Sums of squares for a spin-½ chain with XZX, XZ, ZX and Z terms

Each site n ∈ ℤ has a spin ½, with Pauli matrices Xₙ, Yₙ, Zₙ, and

H = Σₙ [−XₙZₙ₊₁Xₙ₊₂ − XₙZₙ₊₁ − ZₙXₙ₊₁ + 0.5 Zₙ].

Bound the ground-state energy per site, e, by writing H as a constant plus squares.

Bounds are rounded outwards (lower ones down, upper ones up), but values after ≈ are rounded to the nearest. Gaps come from the printed numbers.

Term by term, e ≥ −3.5. Anticommuting terms do better, with a term shared among its translates where that helps: (−X₁Z₂X₃ + 0.5Z₁)² = 1.25, (−0.5X₁Z₂ − 0.5X₂Z₃)² = 0.5 and (−0.5Z₁X₂ − 0.5Z₂X₃)² = 0.5, so e ≥ −√1.25 − √0.5 − √0.5 ≥ −2.533.

A square A†A has a nonnegative mean, and a Pauli string's lies in [−1, 1]. Write ≃ for equality once summed over translates.
A = 3 − 2Z₁X₂ − 2Z₂X₃ has A†A = 17 − 12Z₁X₂ − 12Z₂X₃ ≃ 17 − 24Z₁X₂.
B = 1 + 2X₂ − iY₂ + 2iX₁Y₂ − 2Z₃X₄ has B†B = 14 − 4X₁ + 4X₂ + 4Z₂ − 8X₁Z₂ − 4Z₃X₄ − 8X₂Z₃X₄ ≃ 14 + 4Z₁ − 8X₁Z₂ − 4Z₁X₂ − 8X₁Z₂X₃.
The summand of H is then ≃ (1/48) A†A + (1/8) B†B − 101/48, so e ≥ −101/48 ≈ −2.1042.

A better choice:
C = 11 + 2X₂ − 5Z₂X₃ − 8Z₃X₄ − 6X₁Z₂X₃ has C†C = 250 + 60X₁ + 44X₂ − 110Z₂X₃ − 176Z₃X₄ − 132X₁Z₂X₃ − 32X₂Z₃X₄ ≃ 250 + 104X₁ − 286Z₁X₂ − 164X₁Z₂X₃.
D = 9 + 4Z₂ − 2X₃ − 5X₁Z₂ − 3X₂Z₃ − 5X₂Z₃X₄ has D†D = 160 − 40X₁ + 72Z₂ − 36X₃ + 30X₄ − 90X₁Z₂ − 54X₂Z₃ − 16Z₂X₃ + 20X₁Z₂X₃ − 90X₂Z₃X₄ ≃ 160 − 46X₁ + 72Z₁ − 144X₁Z₂ − 16Z₁X₂ − 70X₁Z₂X₃.
The summand of H is then ≃ 0.00311 C†C + 0.00694 D†D − 1.8879 − 0.0042 X₁ + 0.00032 Z₁ − 0.00064 X₁Z₂ + 0.0005 Z₁X₂ − 0.00416 X₁Z₂X₃, so e ≥ −1.89772, after subtracting the sizes of the leftover strings.

Matrix-product states of bond dimension χ give e ≤ −1.7224 (χ = 2), −1.7274 (χ = 4) and −1.7275 (χ = 8 to 32). From its unrounded means, the best has ⟨C†C⟩ = 19.3 and ⟨D†D⟩ = 15.21. With their weights these contribute 0.060 + 0.106 = 0.166 to its excess of about 0.170 over −1.89772, and the leftover strings the rest. The best product state found has −1.2740, which puts the correlation energy at about 0.4535. Gaps to −1.7275 below are fractions of that.

A semidefinite program finds the best squares built from all strings, of limited length, in a window of sites, with leftover terms of H bounded by their size:

most factors | most sites spanned | window | strings | e ≥ | gap | time
1 | 1 | 4 | 13 | −3.048 | 291% | 0.02 s
1 | 1 | 12 | 37 | −3.047 | 291% | 0.03 s
2 | 2 | 4 | 40 | −1.775 | 10% | 0.04 s
2 | 2 | 10 | 112 | −1.762 | 7.6% | 0.4 s
2 | 3 | 6 | 100 | −1.7317 | 0.93% | 0.3 s
3 | 3 | 4 | 112 | −1.744 | 3.6% | 0.2 s
3 | 3 | 6 | 208 | −1.7295 | 0.44% | 3 s
2 | 3 | 10 | 184 | −1.7301 | 0.57% | 3 s

So −1.7295 ≤ e ≤ −1.7275. The lower bound comes from the row (3, 3, 6), by a separate certificate that is not printed. The row (2, 3, 6) falls from −1.7317 to −1.7345 when the squares may not use Xₙ anywhere, −1.7342 without XₙXₙ₊₂, −1.7336 without Zₙ, −1.7330 without XₙYₙ₊₁, −1.7330 without YₙXₙ₊₁, −1.7329 without ZₙXₙ₊₁, −1.7329 without XₙZₙ₊₁ and −1.7323 without XₙXₙ₊₁. Other strings, which it uses no more than these, were not tested.

uncertified mean | best row's optimum | trial state
XₙZₙ₊₁Xₙ₊₂ | 0.772 | 0.777
XₙZₙ₊₁ | 0.534 | 0.535
ZₙXₙ₊₁ | 0.534 | 0.535
Zₙ | 0.222 | 0.239
Xₙ | 0.469 | 0.478